⁵²Mn in the f7/2–p3/2 shell model with a Gaussian force, spin 0

⁵²Mn is modelled as five protons and seven neutrons outside an inert ⁴⁰Ca core, in the finite basis of the orbits 0f7/2 and 1p3/2 at ε = 0 and 2.1 MeV. They interact only through the force v exp(−r₁₂²/b²), for oscillator orbitals of length b, with v = −36, −24, 0 and 0 MeV in triplet-even, singlet-even, triplet-odd and singlet-odd states. Bound E, the lowest of the 888 levels with spin I = 0.

Bounds are rounded outwards (lower ones down, upper ones up). Gaps come from the printed numbers, and each set of other percentages is rounded to sum to 100%, counting any unlisted rest.

Diagonal elements of the interaction V, in MeV:
f7/2–f7/2, J = 0…7: −1.58, −1.42, −0.67, −1.04, −0.33, −1.00, −0.22, −2.33
f7/2–p3/2, J = 2…5: −1.00, −1.18, −0.57, −2.30 (T = 0) and −0.97, −0.18, −0.36, 0 (T = 1)
p3/2–p3/2, J = 0…3: −1.47, −1.39, −0.47, −2.10
Between J = 0 pairs in f7/2, p3/2, V ≈ [−1.58, −0.53; −0.53, −1.47].

Average over all determinants of protons (f7/2)⁵, neutrons (f7/2)⁷. Pair counts times means of the unrounded V, isospin 0 then 1, are 19.6875·(−1.5959) + 46.3125·(−0.3848) for f7/2–f7/2. With Σε = 0, this centroid, taken without regard to spin, is −49.24.

H is the sum over 66 pairs of V + (ε₁ + ε₂)/11, whose lowest eigenvalues, with their (J, T), are at least −2.475 (5, 0), −2.329 (7, 0), −2.208 (3, 0) and −1.918 (0, 1). So E ≥ 66·(−2.475) ≥ −163.35. By Yang's bound one pair state holds at most 12·14/(2·24) = 7/2 pairs, so filling the multiplets gives E ≥ (77/2)·(−2.475) + (55/2)·(−2.329) ≥ −159.34.

Minimizing ⟨H⟩ over two-body density matrices that obey necessary conditions gives a lower bound. Coupled to good angular momentum, the matrix has 30 entries, with ⟨I²⟩ = 0 and ⟨T²⟩ ≥ 2. D, Q and G require ⟨O†O⟩ ≥ 0 for O = aa, a†a† and a†a, and T1 and T2 require ⟨O†O + OO†⟩ ≥ 0 for a†a†a† and a†a†a, in blocks labelled by the rank and isospin of O. Where a row's optimum clearly violates a block not yet imposed, one is named. The last row gives up isospin averaging, to fix exactly Z = 5 valence protons.
conditions | blocks, largest size | E ≥ | gap | violated eigenvalue | time
D | 12, 3 | −122.57 | 6506% | G(1, 0): −8.0 | 10 ms
DQ | 24, 3 | −119.62 | 6241% | G(1, 0): −5.0 | 20 ms
DG | 28, 4 | −59.95 | 865% | Q(5, 0): −0.043 | 40 ms
DQG | 40, 4 | −59.75 | 847% | T2(5/2, 1/2): −0.33 | 40 ms
+T1 | 58, 12 | −57.30 | 626% | T2(1/2, 1/2): −0.12 | 90 ms
+T2 | 79, 34 | −54.92 | 412% | – | 0.3 s
+sharp Z | 86, 68 | −54.55 | 378% | – | 1 s
From above, diagonalization (48,872 states, 32 s) gives −50.35. So −54.55 ≤ E ≤ −50.35 MeV, with the lower bound from the +sharp Z row, whose own certificate isn't printed. Gaps to that upper bound are shares of 1.11 MeV, the trial state's gain below the centroid.

In the trial state, the DQG certificate's squares make up its gap of 9.40 MeV (G 76%, Q 16%, D 8%). Of its 16 G blocks, these matter most. Listed, from unrounded values, are the lowest eigenvalue at the DQ optimum, the MeV lost if the block is dropped, its squares' value in the trial state, and the main transitions in its leading square.
block | eigenvalue | loss | value | transitions
(1, 1) | −2.06 | 3.9 | 1.61 | 68% f7/2→f7/2, 32% p3/2→p3/2
(3, 0) | −5.00 | 1.9 | 0.85 | 51% f7/2→f7/2, 26% p3/2→p3/2, 19% p3/2→f7/2
(2, 1) | −0.64 | 1.2 | 1.11 | 44% p3/2→f7/2, 40% f7/2→f7/2, 12% p3/2→p3/2
(3, 1) | −1.33 | 1.1 | 1.38 | 42% p3/2→p3/2, 30% f7/2→f7/2, 19% p3/2→f7/2
(2, 0) | −2.93 | 0.66 | 0.54 | 75% p3/2→f7/2, 16% f7/2→p3/2, 9% f7/2→f7/2
(5, 0) | −2.93 | 0.61 | 0.43 | 49% f7/2→f7/2, 34% p3/2→f7/2, 17% f7/2→p3/2
(5, 1) | −0.64 | 0.087 | 0.68 | 45% p3/2→f7/2, 36% f7/2→f7/2, 19% f7/2→p3/2
(4, 1) | −0.64 | 0.021 | 0.36 | 46% p3/2→f7/2, 40% f7/2→f7/2, 14% f7/2→p3/2

The orbits' occupations (uncertified), and the number of pairs in the fullest J = 0 isotriplet:
optimum | f7/2 | p3/2 | pairs
DQ | 8.00 | 4.00 | 39.10
DQG | 8.98 | 3.02 | 4.07
+T1 | 10.45 | 1.55 | 3.78
+T2 | 10.98 | 1.02 | 2.68
diagonalization | 9.92 | 2.08 | 1.91

With ⟨H⟩ ≤ −50.34 (just above the upper bound) added, the last rung proves that the lowest state has, on average, 7.54 to 12.00 nucleons in f7/2 and 0.00 to 4.46 in p3/2.